26 particles with the Coulomb repulsion 1/r in a periodic 3D cell

26 identical classical particles lie in a periodic cell of volume 26, which is a 1 : 1 : √2 box. They and their images interact by v(r) = 1/r, in a uniform neutralizing background. Enclose e₀, the least value of the energy per particle e.

Bounds are rounded outwards (lower ones down, upper ones up). Gaps come from the printed bounds.

The edges are 2.639, 2.639, 3.733, and the wave exp(2πik·x) with indices (n₁ n₂ n₃) has k² = q/13.932, where q = 2n₁² + 2n₂² + n₃². Take Ewald's split v = s + w with s = erfc(√π r)/r, and let a hat denote the Fourier transform. Then e = b + ½ Σ s(r) + ½ Σ m ŵ(k). The first sum is over a particle's partners and images, averaged over particles, and the second over k ≠ 0, with m = |Σ exp(2πik·x)|²/676. The constant is b = [−ŝ(0) − w(0)]/2 = −1.5. Both sums are nonnegative, and a particle's own images give 2.80×10⁻¹¹, so e₀ ≥ −1.5000.

A Bravais lattice fits if its reciprocal basis has integer indices with determinant ±26. The best found are:
basis | q | first three r (partners) | ½ Σ s | ½ Σ m ŵ | e, at most
(1 −2 −2) (2 2 1) (1 0 4) | 14, 17, 18 | 1.02 (2), 1.055 (2), 1.117 (2) | 0.02921 | 0.03243 | −1.4383
(1 −2 2) (2 2 0) (0 2 3) | 14, 16, 17 | 1.035 (4), 1.098 (4), 1.32 (4) | 0.0309 | 0.0346 | −1.4345
(1 1 3) (2 0 −3) (2 −2 1) | 13, 17, 17 | 1.005 (2), 1.045 (2), 1.13 (2) | 0.03094 | 0.03548 | −1.4335
(2 −1 −2) (1 2 −2) (1 0 4) | 14, 14, 18 | 0.963 (2), 1.055 (2), 1.103 (2) | 0.0337 | 0.0371 | −1.4292
None of 304 numerical descents beats the first.

Following Delsarte and Yudin, move a function g(x) = Σ g_k cos(2πk·x)/26 from the first sum to the second. Both stay nonnegative if g lies below s summed over images and g_k ≥ −ŵ(k), and the bound rises by [g₀ − g(0)]/2. Linear programs find g, and Taylor bounds on boxes prove the inequality. Gaps are relative to the 0.0617 between b and the upper bound. Unused waves have g_k = 0, so their ½ Σ m ŵ is dropped, which is listed for the best trial on the same scale. The relaxed (dual) optimum can give an unused wave an impossible m ≤ −0.002, and the first with k² < 5.5 is named.
q up to | waves | lower bound | gap | dropped | violated | seconds
5 | 28 | −1.4925 | 88% | 53% | m(1 0 2) = −0.28 | 0.3
10 | 66 | −1.4787 | 65% | 53% | m(1 0 3) = −0.11 | 0.4
17 | 144 | −1.4686 | 49% | 22% | m(1 1 4) = −0.088 | 0.7
34 | 402 | −1.4466 | 13% | under 0.1% | m(2 1 5) = −0.15 | 1.3
51 | 774 | −1.4453 | 11% | under 0.1% | m(3 0 6) = −0.040 | 3.8
68 | 1196 | −1.4453 | 11% | under 0.1% | m(2 0 8) = −0.074 | 5.0
So −1.4453 ≤ e₀ ≤ −1.4383.

Some waves of the best certificate, with m averaged over those related by symmetry (uncertified; 0 means zero within the solvers' tolerance):
indices | number | q | k | ŵ | ŵ + g_k | m, relaxed | m, trial
(0 0 1) | 2 | 1 | 0.268 | 3.54 | 3.54 | 0 | 0
(1 0 0) | 4 | 2 | 0.379 | 1.41 | 1.40 | 0 | 0
(1 0 1) | 8 | 3 | 0.464 | 0.752 | 0.735 | 0 | 0
(2 1 0) | 8 | 10 | 0.847 | 0.0465 | 0.0221 | 0 | 0
(1 0 3) | 8 | 11 | 0.889 | 0.0337 | 0.0150 | 0 | 0
(2 1 1) | 16 | 11 | 0.889 | 0.0337 | 0.0122 | 0 | 0
(2 0 2) | 8 | 12 | 0.928 | 0.0247 | 0.00685 | 0 | 0
(1 1 3) | 8 | 13 | 0.966 | 0.0182 | 0.0029 | 0 | 0
(2 1 2) | 16 | 14 | 1.002 | 0.0135 | 0 | 0.0093 | 0.13
(0 0 4) | 2 | 16 | 1.072 | 0.00751 | 0.0013 | 0 | 0
(2 2 0) | 4 | 16 | 1.072 | 0.00751 | 0 | 0.36 | 0
(2 0 3) | 8 | 17 | 1.105 | 0.00564 | 0 | 0.41 | 0
(2 2 1) | 8 | 17 | 1.105 | 0.00564 | 0 | 0.12 | 0.25
(1 0 4) | 8 | 18 | 1.137 | 0.00425 | 0 | 0.16 | 0.25
(3 0 0) | 4 | 18 | 1.137 | 0.00425 | 0.00032 | 0 | 0
(2 1 3) | 16 | 19 | 1.168 | 0.00322 | 0 | 0.13 | 0.13
(3 0 1) | 8 | 19 | 1.168 | 0.00322 | 0 | 0.083 | 0.25
(1 1 4) | 8 | 20 | 1.198 | 0.00244 | 0 | 0.014 | 0
(2 2 2) | 8 | 20 | 1.198 | 0.00244 | 0 | 0.036 | 0.25
(3 1 0) | 8 | 20 | 1.198 | 0.00244 | 0 | 0.18 | 0
(2 0 5) | 8 | 33 | 1.539 | 7.88×10⁻⁵ | 0.0011 | 0 | 0.25
Over all waves, and from unrounded values, the trial's ½ Σ (ŵ + g_k) m is 28% of the gap, with 17% from (2 0 5), and its pairs' s − g is the rest.

The infinite bcc crystal has e = −1.4442. That lies within the enclosure, so no frustration is proved.